Which excitation classes a density-matrix bound needs: HMgBr with Br–Mg–H at 90°, (6e, 5o)

The model geometry is linear, with these bond lengths in Å: Mg–Br 2.36; Mg–H 1.69. From there the angle Br–Mg–H is set to 90°. H is the Coulomb Hamiltonian of 6 electrons in the 5 natural orbitals of a ¹A′ CASSCF/cc-pVDZ solution, with 21 inner orbitals (16 a′, 5 a″) kept full. This finite model is defined by its integrals in double precision, and its lower bounds say nothing about the continuum.

Orbitals (Cs labels; outer means beyond the valence shells):
1 (a′): Br 4s
2 (a″): Br 4pπ
3 (a′): Br 4p
4 (a′), 5 (a″): outer Br d

The determinant Φ with occupations |22200⟩ lies at −2772.5882 hartree. E is H's lowest singlet eigenvalue, in millihartree (mEh) from there, and −E will be called the correlation energy. If operators are sorted by whether each index is filled or empty in Φ, which classes tighten the lower bound?

Energy bounds are rounded outwards (lower ones down, upper ones up). The gaps and percentages that follow come from the printed numbers.

⟨H⟩ is linear in the one- and two-electron density matrices (the moments), so its minimum under conditions that every state obeys is a lower bound, here certified in interval arithmetic. The minimizing moments are called the optimum. With annihilators a, occupations n = a†a and their total N, ⟨B†B⟩ ≥ 0 for any linear combination B of monomials aa (D), a†a† (Q) or a†a (G). For aaa (T1) or a†aa (T2), the three-electron terms cancel in ⟨B†B + BB†⟩ ≥ 0. The moments are spin-invariant, and obey the sum rules ⟨X(N − 6)⟩ = ⟨XS_z⟩ = 0 for X = 1 or a†a.

Full CI (28 ¹A′ functions) gives a state Ψ with the leading weights |22200⟩ 0.985, |21111⟩ 0.0063, |22020⟩ 0.0031, |20202⟩ 0.0020, |22002⟩ 0.0019, |20220⟩ 0.0012 and occupations 1.999, 1.987, 1.984, 0.015, 0.015. Ψ proves E ≤ −25.1882 and is numerically exact, so a lower bound's gap to that is its own slack. DQG gives E ≥ −25.797 in 0.05 s, a gap of 0.6088 mEh, or 2.4% of the correlation energy.

Write o for an annihilator on the filled orbitals 1, 2 and 3, and v for one on the empty 4 and 5. The column Φ has ⟨B†B⟩, or ⟨B†B + BB†⟩, in Φ for a monomial B on distinct spin orbitals. Moments are uncertified. Barring one class of monomials from the B of DQG gives:
class | monomials | Φ | E ≥ without it | factor on the gap
oo (D) | C(6,2) = 15 | 1 | −26.140 | ×1.56
ov (D) | 6×4 = 24 | 0 | −25.799 | ×1.00
vv (D) | C(4,2) = 6 | 0 | −26.140 | ×1.56
o†o† (Q) | C(6,2) = 15 | 0 | −27.65 | ×4.04
o†v† (Q) | 6×4 = 24 | 0 | −26.197 | ×1.66
v†v† (Q) | C(4,2) = 6 | 1 | −27.44 | ×3.70
o†o (G) | 6×6 = 36 | 0 | −26.712 | ×2.50
o†v (G) | 6×4 = 24 | 0 | −61.0 | ×58.8
v†o (G) | 4×6 = 24 | 1 | −60.8 | ×58.5
v†v (G) | 4×4 = 16 | 0 | −26.394 | ×1.98

Without oo, the optimum violates D, for example on orbitals 2 [Br 4pπ], 3 [Br 4p] and 5 [outer Br d]. Take B₁ = a₂↓a₂↑, B₂ = a₃↓a₃↑ and B₃ = a₅↓a₅↑.
rounded mean of | Ψ | optimum
B₁†B₁ = n₂↑n₂↓ | 0.99036 | 0.98995
B₂†B₂ = n₃↑n₃↓ | 0.98868 | 0.98852
B₃†B₃ = n₅↑n₅↓ | 0.00411 | 0.00400
B₁†B₂ = a†₂↑a†₂↓a₃↓a₃↑ | 0.00386 | 0.00392
B₁†B₃ = a†₂↑a†₂↓a₅↓a₅↑ | −0.04480 | −0.04753
B₂†B₃ = a†₃↑a†₃↓a₅↓a₅↑ | −0.04312 | −0.04231
For B = B₁ + B₂ + 21B₃, the last column gives ⟨B†B⟩ = 0.98995 + 0.98852 + 441×0.00400 + 2×0.00392 − 42×0.04753 − 42×0.04231 = −0.02297, against 0.10663 in Ψ.

Without o†o†, the optimum violates Q, for example on orbitals 1 [Br 4s], 2 [Br 4pπ] and 5 [outer Br d]. Take B₁ = a†₅↑a†₅↓, B₂ = a†₂↑a†₂↓ and B₃ = a†₁↑a†₁↓.
rounded mean of | Ψ | optimum
B₁†B₁ = (1−n₅↑)(1−n₅↓) = 1 − n₅↑ − n₅↓ + n₅↑n₅↓ | 0.9895 | 0.9883
B₂†B₂ = (1−n₂↑)(1−n₂↓) = 1 − n₂↑ − n₂↓ + n₂↑n₂↓ | 0.0033 | 0.0036
B₃†B₃ = (1−n₁↑)(1−n₁↓) = 1 − n₁↑ − n₁↓ + n₁↑n₁↓ | 0.0004 | 0.0008
B₁†B₂ = a₅↓a₅↑a†₂↑a†₂↓ = a†₂↑a†₂↓a₅↓a₅↑ | −0.0448 | −0.0527
B₁†B₃ = a₅↓a₅↑a†₁↑a†₁↓ = a†₁↑a†₁↓a₅↓a₅↑ | −0.0130 | −0.0254
B₂†B₃ = a₂↓a₂↑a†₁↑a†₁↓ = a†₁↑a†₁↓a₂↓a₂↑ | 0.0011 | −0.0018
For B = B₁ + 8B₂ + 9B₃, the last column gives ⟨B†B⟩ = 0.9883 + 64×0.0036 + 81×0.0008 − 16×0.0527 − 18×0.0254 − 144×0.0018 = −0.2761, against 0.4407 in Ψ.

Without o†v, the optimum violates G, for example on orbitals 2 [Br 4pπ], 3 [Br 4p] and 4, 5 [outer Br d]. Take B₁ = a†₅↑a₂↑, B₂ = a†₅↓a₂↓ and B₃ = a†₃↑a₄↑.
rounded mean of | Ψ | optimum
B₁†B₁ = n₂↑(1−n₅↑) = n₂↑ − n₂↑n₅↑ | 0.991 | 0.979
B₂†B₂ = n₂↓(1−n₅↓) = n₂↓ − n₂↓n₅↓ | 0.991 | 0.979
B₃†B₃ = (1−n₃↑)n₄↑ = n₄↑ − n₃↑n₄↑ | 0.006 | 0.021
B₁†B₂ = a†₂↑a₅↑a†₅↓a₂↓ = −a†₂↑a†₅↓a₅↑a₂↓ | 0.003 | 0.000
B₁†B₃ = a†₂↑a₅↑a†₃↑a₄↑ = −a†₂↑a†₃↑a₅↑a₄↑ | −0.045 | −0.142
B₂†B₃ = a†₂↓a₅↓a†₃↑a₄↑ = −a†₂↓a†₃↑a₅↓a₄↑ | −0.029 | −0.141
For B = B₁ + B₂ + 5B₃, the last column gives ⟨B†B⟩ = 0.979 + 0.979 + 25×0.021 + 2×0.000 − 10×0.142 − 10×0.141 = −0.347, against 1.398 in Ψ.

Now add one three-index class to DQG. An eigenvalue is the least value of a condition's mean square over B with coefficients of norm 1, here at the DQG optimum (– if above −10⁻⁵).
class | monomials | Φ | eigenvalue | E ≥ | gap closed
ooo (T1) | C(6,3) = 20 | 1 | – | −25.797 | 0%
oov (T1) | C(6,2)×4 = 60 | 0 | −0.0010 | −25.504 | 48%
ovv (T1) | 6×C(4,2) = 36 | 0 | −0.00086 | −25.660 | 23%
vvv (T1) | C(4,3) = 4 | 1 | – | −25.797 | 0%
o†oo (T2) | 6×C(6,2) = 90 | 0 | −0.00009 | −25.785 | 2.0%
o†ov (T2) | 6×6×4 = 144 | 0 | −0.0010 | −25.519 | 46%
o†vv (T2) | 6×C(4,2) = 36 | 1 | – | −25.797 | 0%
v†oo (T2) | 4×C(6,2) = 60 | 1 | – | −25.797 | 0%
v†ov (T2) | 4×6×4 = 96 | 0 | −0.0013 | −25.543 | 42%
v†vv (T2) | 4×C(4,2) = 24 | 0 | −0.00026 | −25.797 | 0%

Within oov, the DQG optimum violates T1, for example on orbitals 2 [Br 4pπ], 3 [Br 4p] and 4, 5 [outer Br d]. Take B₁ = a₅↓a₃↑a₂↑ and B₂ = a₄↑a₃↓a₃↑ (braces are anticommutators).
rounded mean of | Ψ | DQG
{B₁†, B₁} = n₂↑n₃↑n₅↓ + (1−n₂↑)(1−n₃↑)(1−n₅↓) = 1 − n₂↑ − n₃↑ − n₅↓ + n₂↑n₃↑ + n₂↑n₅↓ + n₃↑n₅↓ | 0.0043 | 0.0046
{B₂†, B₂} = n₃↑n₃↓n₄↑ + (1−n₃↑)(1−n₃↓)(1−n₄↑) | 0.0033 | 0.0025
{B₁†, B₂} = −[n₃↑ + (1−n₃↑)]a†₂↑a†₅↓a₄↑a₃↓ = −a†₂↑a†₅↓a₄↑a₃↓ | −0.0035 | −0.0040
In the last column the cross term's size exceeds the Cauchy–Schwarz limit √(0.0046×0.0025) = 0.0034. For B = B₁ + B₂, ⟨B†B + BB†⟩ = 0.0046 + 0.0025 − 2×0.0040 = −0.0009, against 0.0006 in Ψ. Alone, this 2×2 block gives E ≥ −25.742, closing 9.0% of the gap.

Two classes in the same B also bring their cross terms. The best six of the 21 pairs within T1 or T2:
pair | their separate shares | E ≥ | gap closed
o†oo with o†ov | 2.0% and 46% | −25.3652 | 71%
o†ov with v†ov | 46% and 42% | −25.398 | 66%
o†ov with v†oo | 46% and 0% | −25.409 | 64%
o†oo with v†ov | 2.0% and 42% | −25.435 | 59%
oov with ovv | 48% and 23% | −25.436 | 59%
o†ov with v†vv | 46% and 0% | −25.468 | 54%

Across o†oo and o†ov, the DQG optimum violates T2, for example on orbitals 1 [Br 4s], 2 [Br 4pπ], 3 [Br 4p] and 5 [outer Br d]. Take B₁ = a†₁↓a₅↑a₂↑ and B₂ = a†₁↓a₃↑a₁↑.
rounded mean of | Ψ | DQG
{B₁†, B₁} = (1−n₁↓)n₂↑n₅↑ + n₁↓(1−n₂↑)(1−n₅↑) = n₁↓ − n₁↓n₂↑ − n₁↓n₅↑ + n₂↑n₅↑ | 0.00167 | 0.00138
{B₂†, B₂} = n₁↑(1−n₁↓)n₃↑ + (1−n₁↑)n₁↓(1−n₃↑) | 0.00002 | −0.00001
{B₁†, B₂} = [(1−n₁↓) + n₁↓]a†₂↑a†₅↑a₃↑a₁↑ = a†₂↑a†₅↑a₃↑a₁↑ | 0.00009 | 0.00040
The last column's −0.00001 for B₂ is already impossible, and the cross term makes it worse. For B = B₁ − 3B₂, ⟨B†B + BB†⟩ = 0.00138 − 9×0.00001 − 6×0.00040 = −0.00111, against 0.00131 in Ψ. Alone, this 2×2 block gives E ≥ −25.768, closing 4.8% of the gap.

Across o†ov and v†ov, the DQG optimum violates T2, for example on orbitals 1 [Br 4s], 2 [Br 4pπ], 3 [Br 4p] and 5 [outer Br d]. Take B₁ = a†₂↓a₅↑a₃↑, B₂ = a†₅↓a₅↑a₁↑ and B₃ = a†₃↓a₅↑a₂↑.
rounded mean of | Ψ | DQG
{B₁†, B₁} = (1−n₂↓)n₃↑n₅↑ + n₂↓(1−n₃↑)(1−n₅↑) = n₂↓ − n₂↓n₃↑ − n₂↓n₅↑ + n₃↑n₅↑ | 0.005061 | 0.004620
{B₂†, B₂} = n₁↑n₅↑(1−n₅↓) + (1−n₁↑)(1−n₅↑)n₅↓ | 0.003162 | 0.003138
{B₃†, B₃} = n₂↑(1−n₃↓)n₅↑ + (1−n₂↑)n₃↓(1−n₅↑) | 0.003102 | 0.002519
{B₁†, B₂} = −[n₅↑ + (1−n₅↑)]a†₃↑a†₅↓a₂↓a₁↑ = −a†₃↑a†₅↓a₂↓a₁↑ | −0.000131 | −0.000237
{B₁†, B₃} = −[n₅↑ + (1−n₅↑)]a†₃↑a†₃↓a₂↓a₂↑ = −a†₃↑a†₃↓a₂↓a₂↑ | −0.003857 | −0.003383
{B₂†, B₃} = −[n₅↑ + (1−n₅↑)]a†₁↑a†₃↓a₅↓a₂↑ = −a†₁↑a†₃↓a₅↓a₂↑ | −0.000068 | −0.000323
For B = 5B₁ + B₂ + 7B₃, the last column gives ⟨B†B + BB†⟩ = 25×0.004620 + 0.003138 + 49×0.002519 − 10×0.000237 − 70×0.003383 − 14×0.000323 = −0.001633, against 0.009433 in Ψ. Alone, this 3×3 block gains next to nothing.

From the best pair, classes are added according to the eigenvalue that they expose at the last optimum.
added | eigenvalue | spin-adapted operators | E ≥ | gap over −E | DQG gap closed | seconds
o†oo, o†ov | −0.0011 | 90 | −25.3652 | 0.70% | 71% | 0.1
v†ov | −0.00018 | 126 | −25.3145 | 0.50% | 79% | 0.2
o†vv | −0.00007 | 141 | −25.2247 | 0.14% | 94% | 0.2
v†oo | −0.00006 | 165 | −25.1917 | 0.014% | 99.4% | 0.2
v†vv, ooo, oov, ovv, vvv | not calculated | 225 | −25.1903 | 0.0083% | 99.7% | 0.3

With 40% of the operators, o†oo and o†ov bring 71% of what all of T1 and T2 bring.